A one-dimensional cluster ABC with contact forces

The real line holds one particle A of mass 2, one particle B of mass 1 and a fixed centre C. H = Σpᵢ²/2mᵢ + Σgᵢⱼδ(xᵢ − xⱼ) over three pairs (ħ = 1), where g(AB) = 2, g(AC) = −1 and g(BC) = −3. Is ABC stable, and where is the bottom E of its spectrum?

Decimal bounds are rounded outwards (lower ones down, upper ones up). Percentages come from the printed bounds.

A pair of reduced mass μ has the cusp exp(−κ|x|), with κ = −μg: κ(AB) = −2 × 2/3 = −4/3, κ(AC) = 1 × 2 = 2 and κ(BC) = 3 × 1 = 3. So AC is bound at −½ × 2 × 1 = −1 and BC is bound at −½ × 3 × 3 = −9/2.

Share each particle's kinetic energy equally among its attractive pairs (one for A, one for B), which then have reduced masses μ(AC) = 2 and μ(BC) = 1. Dropping the AB repulsion leaves E ≥ −Σμg²/2 = −11/2 = −5.500000.

Barta: E is at least the least Hψ/ψ of any positive ψ. The product ψ of the three cusps cancels every δ, and decays in each gap at the rate a = Σκ of the pairs spanning it. With vᵢ = −∂ᵢ ln ψ/mᵢ, the three orderings up to reflection have
ordering | a | v | Hψ/ψ = −Σ½mv² | probability
ABC | 2/3, 5 | −1/3, −13/3, 0 | −1/9 − 169/18 = −19/2 | 5/22
ACB | 2/3, 5/3 | −1/3, 0, 5/3 | −1/9 − 25/18 = −3/2 | 15/22
BAC | 5/3, 5 | −5/3, −5/3, 0 | −25/18 − 25/9 = −25/6 | 1/11
The least value, in ABC, proves E ≥ −19/2 = −9.500000. The probabilities go as 1/Πa, and averaging gives E ≤ −235/66 ≤ −3.560606.

The v need not be a gradient. Squaring ∂ᵢ + mᵢvᵢ proves E ≥ −max Σ½mv² whenever the separation speeds of two neighbours, before and after their exchange, add up to at least −2g: −4 for AB, 2 for AC and 6 for BC. The centre C keeps v = 0. The optimum rounds to this, with v reversed and negated in mirror images.
ordering | v | Σ½mv²
ABC | 0, −3, 0 | 4.5
ACB | 0, 0, 3 | 4.5
BAC | −1, −2, 0 | 4.5
In ACB, for instance, AC has 0 + 2 = 2 with CAB and CB has 3 + 3 = 6 with ABC. Hence E ≥ −4.5.

For an upper bound, let the rate in a gap depend freely on the two groups that it separates: a = 0.01 for A–BC, 3 for B–AC and 3 for C–AB.
ordering | probability, rounded to sum to 1 | v | Σ½mv² | contacts Σga
ABC | 0.4992 | −0.005, −2.99, 0 | 4.470 | 0.02 − 9 = −8.98
ACB | 0.4992 | −0.005, 0, 3 | 4.500 | −0.01 − 9 = −9.01
BAC | 0.0016 | −3, 0, 0 | 4.500 | 6 − 3 = 3
The unrounded entries give E ≤ −4.489966, and sums of 3, 8 and 24 such functions give −4.499992, −4.499995 and −4.499996 (0.45 s).

Against E ≤ −9/2, the energy of separated fragments, relative gaps are 22% for shared kinetic energy, 111% for Barta and 0% for the unrounded v, whose bound is −4.5 (8 ms). Dropping the AB repulsion lowers that to −5.500.

Thresholds are −9/2 for A + BC, −1 for B + AC and 0 for C + AB. The lower bound equals a threshold, so E = −9/2 exactly and nothing is bound below it.